Testing six moments of two qubits

X, Y, Z are Pauli matrices. Does any state have these means?
  (a) ⟨X₁⟩ = 0, ⟨X₂⟩ = 0, ⟨X₁Z₂⟩ = −0.8, ⟨Y₁Y₂⟩ = 1, ⟨Z₁X₂⟩ = −0.8, ⟨Z₁Z₂⟩ = −0.6
  (b) ⟨X₁⟩ = 0, ⟨X₂⟩ = −0.1, ⟨X₁Z₂⟩ = −0.8, ⟨Y₁Y₂⟩ = 1, ⟨Z₁X₂⟩ = −0.7, ⟨Z₁Z₂⟩ = −0.8
  (c) ⟨X₁⟩ = 0, ⟨X₂⟩ = −0.2, ⟨X₁Z₂⟩ = −0.9, ⟨Y₁Y₂⟩ = −1, ⟨Z₁X₂⟩ = 0.8, ⟨Z₁Z₂⟩ = −0.8
  (d) ⟨X₁⟩ = −1, ⟨X₂⟩ = −0.6, ⟨X₁Z₂⟩ = −0.6, ⟨Y₁Y₂⟩ = 0.2, ⟨Z₁X₂⟩ = 0, ⟨Z₁Z₂⟩ = 0

(a) For A = x₁ + x₂·X₂ + x₃·Z₁Z₂ + x₄·iY₁Z₂ + x₅·iX₁Y₂ with real x, every state has ⟨A†A⟩ = xᵀMx ≥ 0. Here Mᵢⱼ is the real part of ⟨Oᵢ†Oⱼ⟩, for the operators O in A:
  M₁₁ = 1; M₁₂ = ⟨X₂⟩; M₁₃ = ⟨Z₁Z₂⟩; M₁₄ = 0; M₁₅ = 0
  M₂₂ = 1; M₂₃ = 0; M₂₄ = ⟨Y₁Y₂⟩; M₂₅ = −⟨X₁Z₂⟩
  M₃₃ = 1; M₃₄ = ⟨X₁⟩; M₃₅ = 0
  M₄₄ = 1; M₄₅ = −⟨Z₁X₂⟩
  M₅₅ = 1
With the given numbers, M = [[1, 0, −0.6, 0, 0], [0, 1, 0, 1, 0.8], [−0.6, 0, 1, 0, 0], [0, 1, 0, 1, 0.8], [0, 0.8, 0, 0.8, 1]]. No principal 2 × 2 minor is negative. Completing squares,
  5xᵀMx = (1/5)(5x₁ − 3x₃)² + (16/5)x₃² + (1/5)(5x₂ + 5x₄ + 4x₅)² + (9/5)x₅².

No square has a negative coefficient, which proves nothing by itself. But the means are those of |↑↑⟩ − 2|↑↓⟩ − 2|↓↑⟩ − |↓↓⟩ (with Z = 1 on ↑), of squared norm 10.

(b) With the given numbers, M = [[1, −0.1, −0.8, 0, 0], [−0.1, 1, 0, 1, 0.8], [−0.8, 0, 1, 0, 0], [0, 1, 0, 1, 0.7], [0, 0.8, 0, 0.7, 1]]. Completing squares,
  10xᵀMx = (2/5)(−4x₁ + 5x₃)² + (1/90)(18x₁ − 5x₂)² + (1/10)(10x₂ + 10x₄ + 7x₅)² + (1/510)(10x₂ + 51x₅)² − (145/306)x₂².

The squared forms are independent, so a negative coefficient makes xᵀMx negative for some x, and no state has these means. For example, A = 1 + 3X₂ + Z₁Z₂ − 2iY₁Z₂ − iX₁Y₂ demands 16 + 6⟨X₂⟩ + 2⟨Z₁Z₂⟩ − 12⟨Y₁Y₂⟩ + 6⟨X₁Z₂⟩ − 4⟨X₁⟩ − 4⟨Z₁X₂⟩ ≥ 0, but 16 + 6·(−0.1) + 2·(−0.8) − 12 + 6·(−0.8) − 4·(−0.7) = −0.2.

(c) With the given numbers, M = [[1, −0.2, −0.8, 0, 0], [−0.2, 1, 0, −1, 0.9], [−0.8, 0, 1, 0, 0], [0, −1, 0, 1, −0.8], [0, 0.9, 0, −0.8, 1]]. Completing squares,
  10xᵀMx = (2/5)(−4x₁ + 5x₃)² + (2/45)(9x₁ − 5x₂)² + (2/5)(−5x₂ + 5x₄ − 4x₅)² + (1/90)(5x₂ + 18x₅)² − (25/18)x₂².

No state has these means: A = 1 + 2X₂ + Z₁Z₂ + iY₁Z₂ − iX₁Y₂ demands 8 + 4⟨X₂⟩ + 2⟨Z₁Z₂⟩ + 4⟨Y₁Y₂⟩ + 4⟨X₁Z₂⟩ + 2⟨X₁⟩ + 2⟨Z₁X₂⟩ ≥ 0, but 8 + 4·(−0.2) + 2·(−0.8) + 4·(−1) + 4·(−0.9) + 2·0.8 = −0.4.

(d) With the given numbers, M = [[1, −0.6, 0, 0, 0], [−0.6, 1, 0, 0.2, 0.6], [0, 0, 1, −1, 0], [0, 0.2, −1, 1, 0], [0, 0.6, 0, 0, 1]]. Completing squares,
  5xᵀMx = 5(x₃ − x₄)² + (1/5)(5x₁ − 3x₂)² + (1/5)(3x₂ + 5x₅)² + (1/35)(7x₂ + 5x₄)² − (5/7)x₄².

No state has these means: A = 1 + X₂ − 2Z₁Z₂ − 2iY₁Z₂ − iX₁Y₂ demands 11 + 2⟨X₂⟩ − 4⟨Z₁Z₂⟩ − 4⟨Y₁Y₂⟩ + 2⟨X₁Z₂⟩ + 8⟨X₁⟩ − 4⟨Z₁X₂⟩ ≥ 0, but 11 + 2·(−0.6) − 4·0.2 + 2·(−0.6) + 8·(−1) = −0.2.